A lower bound from an effective Hamiltonian: 5 electrons in 6 orbitals of Cl···F···NH₂ with F 1.69 Å from Cl and 2.48 Å from N

The reacting complex Cl···F···NH₂, with F 1.69 Å from Cl and 2.48 Å from N, in a straight line. We keep 5 electrons in 6 localized ROHF/def2-SVP orbitals of the doublet, and freeze the other 30. Filled in the mean field: 1 = σ(F–Cl), 2 = p(Cl). Half filled: 3 = p(N). Empty: 4 = σ*(F–Cl), 5 = outer d(Cl), 6 = outer hybrid(Cl). Outer orbitals lie beyond the valence shells.
H = Σ h_pq E_pq + ½ Σ (pq|rs) (E_pq E_rs − δ_qr E_ps), where E_pq = a†_p↑ a_q↑ + a†_p↓ a_q↓. It is defined by these rounded integrals, in millihartree, with h_pq = h_qp and (pq|rs) = (qp|rs) = (rs|pq). Any others are small, and are set to zero.
h11 = −2570, h22 = −1942, h33 = −1107, h44 = −1873, h55 = −963, h66 = −986, h12 = −1, h13 = 23, h14 = −18, h15 = −53, h26 = −231, h34 = −57, h35 = 4, h45 = 72
(11|11) = 732, (11|22) = 386, (11|33) = 184, (11|44) = 587, (11|55) = 456, (11|66) = 443, (22|22) = 545, (22|33) = 127, (22|44) = 424, (22|55) = 535, (22|66) = 537, (33|33) = 676, (33|44) = 170, (33|55) = 136, (33|66) = 131, (44|44) = 540, (44|55) = 471, (44|66) = 470, (55|55) = 564, (55|66) = 538, (66|66) = 585
(12|12) = 13, (14|14) = 184, (15|15) = 40, (16|16) = 34, (24|24) = 23, (25|25) = 102, (26|26) = 92, (34|34) = 4, (45|45) = 62, (46|46) = 58, (56|56) = 19
(11|13) = −13, (11|14) = 141, (11|15) = 6, (11|26) = 93, (11|34) = 13, (11|35) = −3, (11|45) = −120, (22|13) = −13, (22|14) = −87, (22|15) = 19, (22|26) = 49, (22|34) = 18, (22|45) = 11, (33|13) = 16, (33|14) = 34, (33|26) = 11, (33|34) = −34, (33|35) = −6, (33|45) = −12, (44|13) = −13, (44|14) = 57, (44|15) = −3, (44|26) = 67, (44|34) = 15, (44|45) = −67, (55|13) = −15, (55|14) = −64, (55|15) = 21, (55|26) = 57, (55|34) = 19, (55|45) = −7, (66|13) = −16, (66|14) = −98, (66|15) = 31, (66|26) = 76, (66|34) = 20, (66|45) = −6
(12|16) = 14, (12|24) = −16, (12|25) = −10, (12|46) = −15, (12|56) = −4, (13|14) = 4, (13|26) = −3, (14|15) = −52, (14|26) = −12, (14|34) = −7, (14|45) = −53, (15|26) = 20, (15|45) = −12, (16|24) = −17, (16|25) = −32, (16|36) = −3, (16|46) = −43, (16|56) = −4, (24|25) = 19, (24|46) = 19, (24|56) = 7, (25|36) = 3, (25|46) = 47, (25|56) = 15, (26|34) = 3, (26|45) = −28, (35|45) = 3, (36|46) = 4, (46|56) = 9

The aim is a lower bound on the lowest doublet level from a small matrix. The search is for the few configurations that have to be treated exactly. The exact low levels and their states were computed first, by diagonalization. No proof relies on them, but they were used to pose the problem, and help to choose where to start, which bounds to try or keep and when to stop. A ket such as |2udu00⟩ is the normalized, spin-adapted configuration with those occupations n1, n2, …, where u and d are single electrons that raise and lower the running spin by ½ (Condon–Shortley phases, creators in orbital order). Numbers are shown rounded, so 0.00 need not be exactly zero, and bounds are rounded outwards. Any number whose inputs aren't all shown comes from unrounded values, and a list of the lowest or largest may stop within a tie.

Setting up
E₁ ≤ E₂ ≤ … are the levels of H on the 210 doublet configurations of 5 electrons.
Measure energies from ⟨22u000|H|22u000⟩ = 2h11 + 2h22 + h33 + (11|11) + (22|22) + 4(11|22) + 2(11|33) + 2(22|33) − 2(12|12) = −2·2570 − 2·1942 − 1107 + 732 + 545 + 4·386 + 2·184 + 2·127 − 2·13 = −6714. The mean field of |22u000⟩, F_pq = h_pq + Σ_r n_r [(pq|rr) − ½(pr|rq)], has F11 = −895, F22 = −511, F33 = −147, F44 = 110, F55 = 1013, F66 = 979, F13 = −8, F34 = −16 and F45 = −125, with the rest at most 5 in size.
The lowest diagonal energies:
  |22u000⟩ at 0
  ⟨2udu00|H|2udu00⟩ = F44 − F22 − (22|44) + ½(24|24) = 110 + 511 − 424 + ½·23 = 208.5 (p(Cl) → σ*)
  ⟨2uud00|H|2uud00⟩ = F44 − F22 − (22|44) + 1.5(24|24) + (34|34) = 110 + 511 − 424 + 1.5·23 + 4 = 235.5
  ⟨220u00|H|220u00⟩ = F44 − F33 + ½(33|33) − (33|44) + ½(34|34) = 110 + 147 + ½·676 − 170 + ½·4 = 427 (p(N) → σ*)
  |u2du00⟩ at 510, |2u2000⟩ at 575

Round 1
Gershgorin's theorem, with positive weights w, comes from a square (w_g c_f ± w_f c_g)² in the amplitudes of each two coupled configurations. Outside a chosen model space, it puts H above the diagonal matrix G_f = H_ff − R_f/w_f, with R_f = Σ |H_fg| w_g over the others outside. If the model space has m configurations, then by min-max level m + 1 is at least the lowest row G_f.
Take |22u000⟩ as the model space. To reach a target t, start at w = 1 and keep raising each weight to the first whole number above R_f/(H_ff − t).
Take the target t = −70, the best for the fold below of ten that were tried, each raised by bisection as far as limited weights allow. 11 rows fall short, the worst needing 1027/278.5 = 3.7 for |2udu00⟩, 1084/305.5 = 3.5 for |2uud00⟩ and 1062/497 = 2.1 for |220u00⟩. The weights settle at 8 for |2udu00⟩ and |2uud00⟩; 4 for |uud200⟩ and |udu200⟩; 2 to 3 for 18 more; 1 elsewhere. For example:
  |2uud00⟩: 235.5 − (138·4 to |udu200⟩ + 63.5·4 to |uud200⟩ + 1397 to 47 others)/8 = −40
Let i and j run over a model space, and on the span of the other configurations let H be at least a diagonal matrix with entries b_f > e. Completing the square in their amplitudes folds them into the effective Hamiltonian M_ij = H_ij − Σ_f H_if H_fj/(b_f − e) (Löwdin's partitioning). As H − e has no more negative eigenvalues than M − e, and M falls as e rises, level k is at least the lesser of e and M's k-th eigenvalue.
Fold into |22u000⟩, with b_f = G_f and e = −97. This e is a round value near the best one, which was found numerically. The largest terms:
  |20uud0⟩: coupling 23; H_ff = 1397, b_f − e = 40
  |20u020⟩: coupling 102; H_ff = 2221, b_f − e = 1262
  |20u002⟩: coupling 92; H_ff = 2146, b_f − e = 1469
  |02u200⟩: coupling 184; H_ff = 1302, b_f − e = 642
Then:
  M11 = 0 − 184²/642 − 23²/40 − 102²/1262 − … = −97.1
So E₁ ≥ −97.1.
A configuration with the coupling v to M's eigenvector costs the bound v²/(b_f − e), against a second-order estimate of v²/(H_ff − e). Moving it into the model space should save about the difference, but moving in a low configuration may instead raise every b_f.
Candidates:
  |2uud00⟩: H_ff = 235.5, v = 0, cost 0, estimate 0
  |2udu00⟩: H_ff = 208.5, v = 0, cost 0, estimate 0
  |20uud0⟩: H_ff = 1397, v = 23.3, cost 14, estimate 0.36
  |20u020⟩: H_ff = 2221, v = 102, cost 8.2, estimate 4.5
  |02u200⟩: H_ff = 1302, v = 184, cost 53, estimate 24
Moving in each pair, with a new scan of the targets for each:
  |2uud00⟩ and |2udu00⟩, with t = −50: E₁ ≥ −88.4
  |2uud00⟩ and |20uud0⟩, with t = −30: E₁ ≥ −87.3
  |2uud00⟩ and |20u020⟩, with t = −30: E₁ ≥ −87.8
  |2uud00⟩ and |02u200⟩, with t = −30: E₁ ≥ −63.1
  |2udu00⟩ and |20uud0⟩, with t = −20: E₁ ≥ −87.4
  |2udu00⟩ and |20u020⟩, with t = −20: E₁ ≥ −88.0
  |2udu00⟩ and |02u200⟩, with t = −20: E₁ ≥ −63.1
  |20uud0⟩ and |20u020⟩, with t = −70: E₁ ≥ −96.3
  |20uud0⟩ and |02u200⟩, with t = 0.4 H_ff − 170: E₁ ≥ −86.7
  |20u020⟩ and |02u200⟩, with t = −70: E₁ ≥ −74.2

Round 2
Take |22u000⟩, |2udu00⟩ and |02u200⟩ as the model space.
Take the target t = −20. 10 rows fall short, the worst needing 1068/255.5 = 4.2 for |2uud00⟩, 1058/447 = 2.4 for |220u00⟩ and 1102/530 = 2.1 for |u2du00⟩. The weights settle at 8 for |2uud00⟩; 4 for |udu200⟩; 3 for |220u00⟩, |u2du00⟩, |2u2000⟩, |u2ud00⟩ and |uud200⟩; 2 for 13 more; 1 elsewhere. For example:
  |2uud00⟩: 235.5 − (138·4 to |udu200⟩ + 107.5·2 to |2uu0d0⟩ + 1213 to 46 others)/8 = −12
Fold into |22u000⟩, |2udu00⟩ and |02u200⟩, with b_f = G_f and e = −63.1. The largest terms:
  |2ud0u0⟩: couplings 0, −126.5, 0; H_ff = 1040, b_f − e = 494
  |u2ud00⟩: couplings 1.2, 0, 104; H_ff = 698, b_f − e = 240
  |u2du00⟩: couplings 0.71, 1, 60; H_ff = 510, b_f − e = 57
  |uud200⟩: couplings 0, −110, 0; H_ff = 724, b_f − e = 140
  |udu200⟩: couplings 0, 79.5, −1.4; H_ff = 750, b_f − e = 188
Then:
  M11 = 0 − 102²/1063 − 92²/1424 − 74²/1295 − … = −36.1
  M22 = 208.5 − 110²/140 − 79.5²/188 − 126.5²/494 − … = 5.9
  M33 = 1302 − 60²/57 − 104²/240 − 65²/347 − … = 1146.8
  M13 = 184 − 23·13/132 − 40·62/2625 − 34·58/2384 + … = 180.6
  M23 = 0 − 60/57 + 79.5·1.4/188 = −0.5
M's lower triangle:
  |22u000⟩: −36.06
  |2udu00⟩: 0.0, 5.9
  |02u200⟩: 180.6, −0.5, 1146.8
Its eigenvalues are −63.0, 5.9 and 1173.8. So E₁ ≥ −63.1.
The eigenvector for E₁ is (0.99, 0.00, −0.15). Candidates:
  |2uud00⟩: H_ff = 235.5, v = −0.01, cost 0.000, estimate 0.000
  |20u200⟩: H_ff = 677, v = 20.83, cost 3.3, estimate 0.59
  |20u020⟩: H_ff = 2221, v = 101, cost 9.6, estimate 4.5
  |udu200⟩: H_ff = 750, v = 0.14, cost 0.000, estimate 0.000
  |uuu0dd⟩: H_ff = 2676, v = −73, cost 4.1, estimate 1.9
Moving in each pair, with a new scan of the targets for each:
  |2uud00⟩ and |20u200⟩, with t = 0.6 H_ff − 210: E₁ ≥ −57.6
  |2uud00⟩ and |20u020⟩, with t = 0.6 H_ff − 230: E₁ ≥ −55.2
  |2uud00⟩ and |udu200⟩, with t = 0.6 H_ff − 240: E₁ ≥ −59.8
  |2uud00⟩ and |uuu0dd⟩, with t = 0.6 H_ff − 230: E₁ ≥ −57.5
  |20u200⟩ and |20u020⟩, with t = −20: E₁ ≥ −55.0
  |20u200⟩ and |udu200⟩, with t = 50: E₁ ≥ −57.9
  |20u200⟩ and |uuu0dd⟩, with t = −20: E₁ ≥ −57.3
  |20u020⟩ and |udu200⟩, with t = 0.5 H_ff − 110: E₁ ≥ −56.7
  |20u020⟩ and |uuu0dd⟩, with t = 0.4 H_ff − 100: E₁ ≥ −60.1
  |udu200⟩ and |uuu0dd⟩, with t = 0.5 H_ff − 110: E₁ ≥ −59.2

Round 3
Take |22u000⟩, |2udu00⟩, |02u200⟩, |20u200⟩ and |20u020⟩ as the model space.
Take the target t = −20. Nine rows fall short, the worst needing 1068/255.5 = 4.2 for |2uud00⟩, 1058/447 = 2.4 for |220u00⟩ and 1091/530 = 2.1 for |u2du00⟩. The weights settle at 8 for |2uud00⟩; 4 for |udu200⟩; 3 for |220u00⟩, |u2du00⟩, |2u2000⟩, |u2ud00⟩ and |uud200⟩; 2 for 11 more; 1 elsewhere. For example:
  |2uud00⟩: 235.5 − (138·4 to |udu200⟩ + 107.5·2 to |2uu0d0⟩ + 1213 to 46 others)/8 = −12
Fold into |22u000⟩, |2udu00⟩, |02u200⟩, |20u200⟩ and |20u020⟩, with b_f = G_f and e = −55. The largest terms:
  |20uud0⟩: couplings 23, 0, 0, −239, −165; H_ff = 1397, b_f − e = 641
  |20udu0⟩: couplings −13, 0, 0, 138, 95; H_ff = 1343, b_f − e = 597
  |u2ud00⟩: couplings 1.2, 0, 104, −20, 0; H_ff = 698, b_f − e = 246
  |u2du00⟩: couplings 0.71, 1, 60, −11, 0; H_ff = 510, b_f − e = 59
  |uud200⟩: couplings 0, −110, 0, 0, 0; H_ff = 724, b_f − e = 132
  |udu200⟩: couplings 0, 79.5, −1.4, −1.4, 0; H_ff = 750, b_f − e = 180
Then:
  M11 = 0 − 92²/1562 − 74²/1351 − 64²/1099 − … = −20.8
  M22 = 208.5 − 110²/132 − 79.5²/180 − 126.5²/486 − … = −4.3
  M33 = 1302 − 60²/59 − 104²/246 − 65²/367 − … = 1153.3
  M44 = 677 − 239²/641 − 138²/597 − 54²/214 − … = 528.1
  M45 = 62 − 239·165/641 − 138·95/597 − 40·184/2766 + … = −27.2
M's lower triangle:
  |22u000⟩: −20.8
  |2udu00⟩: 0.0, −4.3
  |02u200⟩: 182.8, −0.4, 1153.3
  |20u200⟩: 31.8, 0.8, 31.9, 528.1
  |20u020⟩: 104.7, 0.0, −3.3, −27.2, 2137.4
Its eigenvalues are −54.9, −4.3, 527.0, 1183.0 and 2142.9. So E₁ ≥ −55.

A trial state for E₁
Let ψ be the normalized lowest state in a trial space of selected configurations, with the mean μ (an upper bound), the residual r = (H − μ)ψ and the variance σ² = |r|². Select |22u000⟩, |2udu00⟩, |02u200⟩, |20u200⟩ and |20u020⟩. Then μ = −30.5 and σ² = 26900. Here ψ = 0.99|22u000⟩ − 0.14|02u200⟩ − 0.04|20u020⟩ − 0.03|20u200⟩.
The largest |r| are 89 on |20u002⟩, 71 on |uuu0dd⟩ and 62 on |02uud0⟩. Totals above each cut:
  above 50: three configurations, gain 7.1, share 62%
  above 30: seven configurations, gain 9.6, share 83%
  above 20: 12 configurations, gain 11, share 94%
  above 10: 16 configurations, gain 11, share 97%
Here the gains are second-order estimates, and the shares are parts of |r|². Add all above 20, and then any whose new residuals are above it, which takes the trial space from five to 18 configurations. Then μ = −41.3 and σ² = 1830.

Result
So E₁ lies in [−55, −41.3], a window of 13.7. Diagonalization gives E₁ = −42.43 and E₂ = 132 (computed).

A second case: 9 electrons in 6 orbitals of Cl···F···NH₂ with F 2.79 Å from Cl and 1.38 Å from N

The reacting complex Cl···F···NH₂, with F 2.79 Å from Cl and 1.38 Å from N, in a straight line. Its heavy atoms lie in the xy plane. We keep 9 electrons in 6 localized ROHF/def2-SVP orbitals of the doublet, and freeze the other 26. Filled in the mean field: 1 = s(Cl), 2 = σ(F–N), 3 = pz(Cl), 4 = p(Cl). Half filled: 5 = p′(Cl). Empty: 6 = σ*(F–N).
Now H has these integrals:
h11 = −4328, h22 = −3006, h33 = −3652, h44 = −3652, h55 = −3690, h66 = −1916, h12 = 15, h14 = −2, h15 = −55, h16 = −31, h25 = 50, h26 = −266, h45 = −1, h46 = −3, h56 = −61
(11|11) = 580, (11|22) = 162, (11|33) = 533, (11|44) = 533, (11|55) = 537, (11|66) = 153, (22|22) = 852, (22|33) = 159, (22|44) = 159, (22|55) = 172, (22|66) = 727, (33|33) = 536, (33|44) = 476, (33|55) = 479, (33|66) = 150, (44|44) = 536, (44|55) = 479, (44|66) = 150, (55|55) = 543, (55|66) = 161, (66|66) = 722
(13|13) = 117, (14|14) = 117, (15|15) = 117, (25|25) = 2, (26|26) = 211, (34|34) = 30, (35|35) = 30, (45|45) = 30, (56|56) = 2
(11|12) = −3, (11|16) = 7, (11|25) = −12, (11|26) = 22, (11|56) = 16, (22|12) = 7, (22|15) = 26, (22|25) = 23, (22|26) = 111, (22|56) = −10, (33|12) = −2, (33|16) = 6, (33|25) = −10, (33|26) = 21, (33|56) = 14, (44|12) = −2, (44|16) = 6, (44|25) = −10, (44|26) = 21, (44|56) = 14, (55|12) = −3, (55|15) = 2, (55|16) = 5, (55|25) = −12, (55|26) = 25, (55|56) = 15, (66|12) = 6, (66|15) = 23, (66|16) = −2, (66|25) = 21, (66|26) = 6, (66|56) = −14
(12|15) = −3, (13|36) = 2, (14|46) = 2, (15|16) = 5, (15|25) = −2, (15|26) = 7, (16|26) = 3, (25|26) = −2, (26|56) = 10

The aim is a lower bound on the lowest doublet level of one symmetry from a small matrix. The search is for the few configurations that have to be treated exactly. Again the exact levels and states were used to pose the problem, and help to choose the symmetry, where to start, which bounds to try or keep and when to stop.

Setting up
Every term of H conserves the parity of n3. E₁ ≤ E₂ ≤ … are the levels of H on the 45 doublet configurations of 9 electrons with n3 even.
Measure energies from ⟨2222u0|H|2222u0⟩ = −19747. The mean field of |2222u0⟩ has F11 = −1047.5, F22 = −1023, F33 = −463, F44 = −463, F55 = −263.5, F66 = 393, F12 = 9 and F56 = 11.5, with the rest at most 6 in size.
The lowest diagonal energies:
  |2222u0⟩ at 0
  ⟨222u20|H|222u20⟩ = F55 − F44 + ½(55|55) − (44|55) + ½(45|45) = −263.5 + 463 + ½·543 − 479 + ½·30 = 7 (p(Cl) → p′(Cl))
  ⟨u22220|H|u22220⟩ = F55 − F11 + ½(55|55) − (11|55) + ½(15|15) = −263.5 + 1047.5 + ½·543 − 537 + ½·117 = 577 (s(Cl) → p′(Cl))
  |222uud⟩ at 693

Round 1
Take |2222u0⟩ as the model space.
Take the target t = −30, the best for the fold below of ten that were tried, each raised by bisection as far as limited weights allow. One row falls short, needing 259/37 = 7.0 for |222u20⟩. The weights settle at 7 for |222u20⟩; 1 elsewhere. For example:
  |222u20⟩: 7 − (211 to |202u22⟩ + 12 to |2u2ud2⟩ + 36 to 11 others)/7 = −30
Fold into |2222u0⟩, with b_f = G_f and e = −33. This e is a round value near the best one, which was found numerically. The largest terms:
  |222u20⟩: coupling 1; H_ff = 7, b_f − e = 3.0
  |2u2202⟩: coupling −10; H_ff = 1674, b_f − e = 1413
  |2022u2⟩: coupling 211; H_ff = 1920, b_f − e = 1648
  |uu222d⟩: coupling −8.6; H_ff = 1580.5, b_f − e = 1229
Then:
  M11 = 0 − 211²/1648 − 1²/3.0 − 10²/1413 − … = −27.6
So E₁ ≥ −33.
Candidates:
  |222u20⟩: H_ff = 7, v = 1, cost 0.33, estimate 0.025
  |2022u2⟩: H_ff = 1920, v = 211, cost 27, estimate 23
  |202u22⟩: H_ff = 1923, v = 0, cost 0, estimate 0
Moving in each one, with a new scan of the targets for each, but keeping equal weights where they do nearly as well:
  |222u20⟩, with equal weights: E₁ ≥ −27.5
  |2022u2⟩, with t = 0.2 H_ff − 30: E₁ ≥ −28.9
  |202u22⟩, with t = 0: E₁ ≥ −27.6

Round 2
Take |2222u0⟩ and |222u20⟩ as the model space. Equal weights give:
  |u22220⟩: 577 − (211 to |u02222⟩ + 12 to |uu22d2⟩ + 9.8 to |u222ud⟩ + 47 to 14 others) = 297
  |222uud⟩: 693 − (29 to |222u02⟩ + 22 to |u22u2d⟩ + 16 to |2u2u2d⟩ + 68 to 12 others) = 558
  |2u22du⟩: 797.5 − (181 to |2u22ud⟩ + 76 to |2022u2⟩ + 39.6 to |22220u⟩ + 82 to 15 others) = 419
The other 40 rows are at least 454. So E₃ ≥ 297.
Fold into |2222u0⟩ and |222u20⟩, with b_f = G_f and e = −27.5. The largest terms:
  |222uud⟩: couplings 3.7, 6.1; H_ff = 693, b_f − e = 585
  |2u2202⟩: couplings −10, 0; H_ff = 1674, b_f − e = 1408
  |2u2ud2⟩: couplings 0, 12; H_ff = 1642, b_f − e = 1457
  |2022u2⟩: couplings 211, 0; H_ff = 1920, b_f − e = 1642
  |202u22⟩: couplings 0, 211; H_ff = 1923, b_f − e = 1687
Then:
  M11 = 0 − 211²/1642 − 10²/1408 − 8.6²/1224 − … = −27.4
  M22 = 7 − 211²/1687 − 12²/1457 − 6.1²/585 − … = −19.7
  M12 = 1 − 3.7·6.1/585 + 2.1·3.5/650 − 2/325 = 1.0
M's lower triangle:
  |2222u0⟩: −27.4
  |222u20⟩: 1.0, −19.66
Its eigenvalues are −27.5 and −19.5. So E₁ ≥ −27.5.
The eigenvector for E₁ is (0.99, −0.12). Candidates:
  |2022u2⟩: H_ff = 1920, v = 209.4, cost 27, estimate 22.5
  |202u22⟩: H_ff = 1923, v = −25.9, cost 0.40, estimate 0.34
  |u22220⟩: H_ff = 577, v = 0.75, cost 0.002, estimate 0.001
  |uu222d⟩: H_ff = 1580.5, v = −8.5, cost 0.059, estimate 0.045
  |u02222⟩: H_ff = 2493, v = 0, cost 0, estimate 0
Moving in each pair, with a new scan of the targets for each, but keeping equal weights where they do nearly as well:
  |2022u2⟩ and |202u22⟩, with equal weights: E₁ ≥ −23.62
  |2022u2⟩ and |u22220⟩, with equal weights: E₁ ≥ −23.71
  |2022u2⟩ and |uu222d⟩, with equal weights: E₁ ≥ −23.70
  |2022u2⟩ and |u02222⟩, with equal weights: E₁ ≥ −23.71
  |202u22⟩ and |u22220⟩, with equal weights: E₁ ≥ −27.45
  |202u22⟩ and |uu222d⟩, with equal weights: E₁ ≥ −27.28
  |202u22⟩ and |u02222⟩, with equal weights: E₁ ≥ −27.33
  |u22220⟩ and |uu222d⟩, with equal weights: E₁ ≥ −27.33
  |u22220⟩ and |u02222⟩, with equal weights: E₁ ≥ −27.38
  |uu222d⟩ and |u02222⟩, with equal weights: E₁ ≥ −27.22

Round 3
Take |2222u0⟩, |222u20⟩, |2022u2⟩ and |202u22⟩ as the model space. Equal weights give:
  |u22220⟩: 577 − (211 to |u02222⟩ + 12 to |uu22d2⟩ + 9.8 to |u222ud⟩ + 47 to 14 others) = 297
  |222uud⟩: 693 − (29.4 to |222u02⟩ + 22 to |u22u2d⟩ + 16 to |2u2u2d⟩ + 65.3 to 11 others) = 560
  |22220u⟩: 768 − (117 to |02222u⟩ + 40 to |2u22du⟩ + 30 to |22202u⟩ + 125 to 12 others) = 456
The other 38 rows are at least 495. So E₅ ≥ 297.
Fold into |2222u0⟩, |222u20⟩, |2022u2⟩ and |202u22⟩, with b_f = G_f and e = −23.62. The largest terms:
  |2u22ud⟩: couplings 2.4, 0, 131, 0; H_ff = 1006.5, b_f − e = 746
  |2u22du⟩: couplings 1.4, 0, 76, 0; H_ff = 797.5, b_f − e = 519
  |2u2202⟩: couplings −10, 0, 21, 0; H_ff = 1674, b_f − e = 1425
  |2u2u2d⟩: couplings 0, −2.4, 0, 126; H_ff = 1010.5, b_f − e = 795
  |2u2d2u⟩: couplings 0, −1.4, 0, 73; H_ff = 799.5, b_f − e = 578
  |2u2ud2⟩: couplings 0, 12, 0, −23; H_ff = 1642, b_f − e = 1477
Then:
  M11 = 0 − 10²/1425 − 8.6²/1228 − 4²/480 − … = −0.26
  M22 = 7 − 12²/1477 − 6.1²/584 − 7.1²/1479 − … = 6.72
  M33 = 1920 − 131²/746 − 76²/519 − 21²/1425 − … = 1884.94
  M44 = 1923 − 126²/795 − 73²/578 − 23²/1477 − … = 1893.16
  M24 = 211 + 2.4·126/795 + 12·23/1477 + 1.4·73/578 + … = 211.82
M's lower triangle:
  |2222u0⟩: −0.26
  |222u20⟩: 0.97, 6.72
  |2022u2⟩: 210.47, 0.00, 1884.94
  |202u22⟩: −0.01, 211.82, 1.03, 1893.165
Its eigenvalues are −23.61, −16.63, 1908.03 and 1916.78. So E₁ ≥ −23.62.

A trial state for E₁
Select |2222u0⟩, |222u20⟩, |2022u2⟩ and |202u22⟩. Then μ = −23.06 and σ² = 525. Here ψ = 0.98|2222u0⟩ − 0.14|222u20⟩ − 0.11|2022u2⟩ + 0.02|202u22⟩.
The largest |r| are 12 on |2u2202⟩, 12 on |2u22ud⟩ and 7.5 on |uu222d⟩. Totals above each cut:
  above 10: two configurations, gain 0.22, share 53%
  above 5: five configurations, gain 0.32, share 79%
  above 3: nine configurations, gain 0.38, share 94%
  above 2: 13 configurations, gain 0.40, share 98%
Add all above 3, which takes the trial space from four to 13 configurations. Then μ = −23.408 and σ² = 35.0.

Result
So E₁ lies in [−23.62, −23.4], a window of 0.22. Diagonalization gives E₁ = −23.4449 and E₂ = −16 (computed).